Glauber dynamics of the Ising antiferromagnet on the honeycomb bilayer

Every site of the honeycomb bilayer (each site has 3 in-plane bonds and 1 interlayer bond) has a spin + or −. A configuration's weight has a factor 3/4 per in-plane bond with equal spins and 3/5 per interlayer bond with equal spins. At rate 1 each site is redrawn given the rest. Bound the generator's least nonzero decay rate Δ, for all large periodic systems whose sides are multiples of 6 cells.

All bounds and ranges are rounded outwards (lower limits down, upper ones up). The percentage width comes from the printed bounds.

Dobrushin's bound. A one-site difference between two coupled copies heals at rate 1. It spreads to a neighbour no faster than its influence, the total variation by which it changes that neighbour's law. So Δ ≥ 1 − Σ influence. Throughout, outside neighbours are treated as independent, even if shared or adjacent, which only adds cases. A site's law, as one neighbour (the partner) changes, with one row for each value of its odds:
other neighbours | odds +:− without the partner | P(+) if the partner is +, − | influence (decimals rounded up)
in-plane bond:
in-plane ++, interlayer + | 27:80 | 81/401, 9/29 | 0.1084
in-plane ++, interlayer − | 15:16 | 45/109, 5/9 | 140/981
in-plane +−, interlayer + | 3:5 | 9/29, 4/9 | 35/261
in-plane +−, interlayer − | 5:3 | 5/9, 20/29 | 35/261
in-plane −−, interlayer + | 16:15 | 4/9, 64/109 | 140/981
in-plane −−, interlayer − | 80:27 | 20/29, 320/401 | 0.1084
interlayer bond:
in-plane +++ | 27:64 | 81/401, 45/109 | 0.2109
in-plane ++− | 3:4 | 9/29, 5/9 | 64/261
in-plane +−− | 4:3 | 4/9, 20/29 | 64/261
in-plane −−− | 64:27 | 64/109, 320/401 | 0.2109
Here 1 − (3·140/981 + 1·64/261) gives Δ ≥ 0.326.

Pairs. Minus the generator is a sum H of projectors hₓ = 1 − (conditional average over site x), which commute unless adjacent, so H² ≥ H + Σ{h,h′} over bonds. Also {h,h′} ≥ −c(h + h′), with c the two sites' maximal correlation given the rest. The largest distinct values:
bond | their odds without each other | joint weights | c²
in-plane | 15:16, 15:16 | [[225,320], [320,256]] | 44800²/(545·576·545·576) = 19600/962361
interlayer | 3:4, 3:4 | [[9,20], [20,16]] | 256²/(29·36·29·36) = 4096/68121
So the largest c on each bond equals the largest influence, and this gains nothing on Dobrushin.

Clusters. A semidefinite program shares the products in H² among the bonds and the connected sets of k sites, so that each set's Σb{h,h′} + Σah is ≥ 0 for every boundary. Then Δ ≥ 1 − Σa, summed over the sets that contain a site.
k | shapes | boundary cases | Δ ≥ (each a constant) | Δ ≥ (each a depends on the neighbours) | unknowns in the latter | seconds
2 | 2 | 31 | 0.326 | 0.361 | 20 | 0.02
3 | 2 | 187 | 0.339 | 0.368 | 81 | 0.2
4 | 6 | 1097 | 0.355 | 0.372 | 207 | 8
Without the positive products of non-neighbours, k = 4 gives 0.371.

Upper bound. Δ ≤ ⟨H²⟩/⟨H⟩ for any test function. Take Σεₓuₓ, with u = 1, −1 on +, − and ε alternating in sign. With dₓ = hₓuₓ, the ratio is 1 + 2Σ_bonds Re(ε*ε′)⟨dd′⟩/Σ_sites |ε|²⟨d²⟩. Each average lies between its extremes over all boundary conditions of a surrounding patch:
patch | ⟨d²⟩ | ⟨dd′⟩ in-plane | ⟨dd′⟩ interlayer | Δ ≤
8 sites (0.01 s) | 0.859 to 0.885 | 0.105 to 0.117 | 0.2 to 0.21 | 0.419
10 sites (0.02 s) | 0.863 to 0.884 | 0.108 to 0.116 | 0.201 to 0.21 | 0.407
14 sites (0.03 s) | 0.87 to 0.881 | 0.11 to 0.114 | 0.204 to 0.21 | 0.394
20 sites (0.6 s) | 0.876 to 0.88 | 0.111 to 0.114 | 0.206 to 0.208 | 0.388
Per cell, the last is 1 + (−12·0.111 − 4·0.206)/(4·0.88). So 0.372 ≤ Δ ≤ 0.388, a width of 4.1% of the upper bound.